Local-energy lower bounds in the M = 0⁺ sector of charges −1, −1, +4 with masses 4, 1, 3 in a plane

Particles 1, 2 and 3 have charges −1, −1, +4 and masses 4, 1, 3, and move in a continuous plane, with 1/r potentials. With ħ = 1,
H = p₁²/8 + p₂²/2 + p₃²/6 − 4/r₁ − 4/r₂ + 1/r₁₂,
where r₁ and r₂ are measured from particle 3 and p₃ = −p₁ − p₂.
The M = 0⁺ sector has angular momentum 0 and even parity under reflection. Its continuum starts at E∞ = −384/7, the 1s energy of the pair (1, 3), whose reduced mass is 12/7. Bound the bottom E₁ of its spectrum from below without knowing any higher level, with gaps relative to the binding energy B = E∞ − E₁.

Bounds and the final range are rounded outwards (lower ends down, upper ends up). Gaps come from the printed numbers.

Barta's inequality. Take φ = exp(−S), which needn't be normalizable. Writing ψ = φf gives ⟨H⟩ = ∫ |φ|² Σᵢ|∇ᵢf|²/(2mᵢ) + ⟨Hφ/φ⟩, so E₁ is at least the infimum of the local energy Hφ/φ = V + Σᵢ(ΔᵢS − |∇ᵢS|²)/(2mᵢ). The poles of the potential V cancel if S's slope in each distance is exactly that pair's reduced mass times its attraction, divided by ½ (in a plane), here (12/7) × 4/0.5, 0.75 × 4/0.5 and −0.8 × 1/0.5. That gives S₀ = (96/7)r₁ + 6r₂ − 1.6r₁₂ and, with θᵢ the angle at particle i,
Hφ/φ = −2816/35 + (192/35) cos θ₁ + 9.6 cos θ₂ − (192/7) cos θ₃.
This is least on a straight line, since a stationary triangle would need all three cosines' coefficients to share a strict sign. With particle 1, 2 or 3 in the middle it is −3632/35, −112 or −1328/35, so E₁ ≥ −112. Dropping the repulsion and p₃² gives −160, which is worse. From above, 126 Hylleraas terms give E₁ ≤ −70.936, which sets the scale B ≈ 16.08.

Cubic corrections. Take S = S₀ + P/(ℓ² + r₁² + r₂²) with ℓ = 0.2, where the cubic P leaves those slopes unchanged wherever two particles meet. Hφ/φ is concave in P, so the best P solves a convex problem. Its terms were dropped one at a time, always the one least missed on a sample of triangles. The table admits them in the reverse order, and gives the best bound so far:
term added | E₁ ≥ | gap/B
r₁₂² | −112 | 2.6
r₁³ | −110.6 | 2.5
r₂³ | −95.5 | 1.5
r₂(r₁² − r₁₂²) | −90.3 | 1.2
[r₁r₂(r₁ + r₂ − r₁₂) + r₁₂(r₁² + r₂²)/2] | −89 | 1.1
r₁(r₂² − r₁₂²) | −88.8 | 1.1
r₁₂³ | −85.9 | 0.93
r₁² | −84.9 | 0.87
r₁₂(r₁² − r₂²) | −84.9 | 0.87
r₂² | −84.7 | 0.86
With all the terms, ℓ = 0.04 gives −93.6, ℓ = 0.08 gives −89.2 and ℓ = 0.4 gives −84.9.

Certificates. Clearing denominators turns Hφ/φ − E into a polynomial of degree 11, and its Bernstein coefficients are checked to be nonnegative on boxes of size and shape that cover all triangles, however large. With P's coefficients rounded, which can cost a little,
P = 0.57r₁₂² − 3.8r₁³ − 3r₂³ proves E₁ ≥ −95.6;
P = 0.58r₁₂² − 2.6r₁³ − 1.5r₂³ − 1.1r₂(r₁² − r₁₂²) proves E₁ ≥ −90.5;
P = 0.19r₁² + 0.53r₁₂² − 4.1r₁³ − 2.9r₂³ − 1.3r₁₂³ − 1.7r₁(r₂² − r₁₂²) − 2.4r₂(r₁² − r₁₂²) + 2.6[r₁r₂(r₁ + r₂ − r₁₂) + r₁₂(r₁² + r₂²)/2] proves E₁ ≥ −85.5. On a few triangles, the local energy of S₀ compares as follows with that for the last P, whose three parts use the unrounded slopes:
r₁, r₂, r₁₂ | Hφ/φ for S₀ | S's three slopes | V | terms linear in S | quadratic term | Hφ/φ
0.07, 0.14, 0.07 | −104 | 13.5, 4.18, 0.340 | −71 | 80 | −84 | −75
0.07, 0.35, 0.28 | −104 | 13.8, 2.24, 2.16 | −65 | 67 | −70 | −68
0.07, 0.35, 0.42 | −38 | 13.7, 1.95, 2.37 | −66 | 60 | −65 | −71
0.14, 0.07, 0.07 | −112 | 11.5, 5.76, 0.234 | −71.43 | 83.68 | −81.81 | −69.56
0.14, 0.21, 0.28 | −61 | 12.0, 3.40, 2.38 | −44 | 26 | −62 | −80
0.21, 0.28, 0.35 | −69 | 11.4, 3.41, 2.21 | −30.5 | 17.0 | −58.2 | −71.7
0.28, 0.35, 0.07 | −104 | 12.2, 4.33, −0.580 | −11.4 | 18.3 | −73.4 | −66.5
0.35, 0.14, 0.28 | −96 | 8.98, 6.29, 1.53 | −36.4 | 40.5 | −63.7 | −59.6

What holds the cubic bound down at ℓ = 0.2. The dual optimum (uncertified) is a distribution over the triangles where Hφ/φ is least. Each row merges nearby triangles and shows the heaviest:
weight | r₁, r₂, r₁₂
40% | 0.094, 0.151, 0.214
22% | 0.005, 0.114, 0.109 (flat)
12% | infinitely large, as 1.00 : 1.00 : ≈ 0 (flat)
10% | 0.0907, ≈ 0, 0.0907 (flat)
9% | 0.0568, 0.0568, ≈ 0 (flat)
4% | infinitely large, as 1.00 : 0.81 : 0.19 (flat)
3% | all others

Higher degrees. Take S = S₀ + P/(ℓ² + r₁² + r₂²)ⁿ, with P of degree 2n + 1 and ℓ from a coarse scan:
n | coefficients | ℓ | E₁ ≥ | gap/B | seconds
1 | 10 | 0.2 | −84.7 | 0.86 | 0.8
2 | 40 | 0.1 | −73.42 | 0.15 | 7
3 | 98 | 0.1 | −71.406 | 0.029 | 50
So −71.406 ≤ E₁ ≤ −70.936. The binding energy lies between 16.078 and 16.549.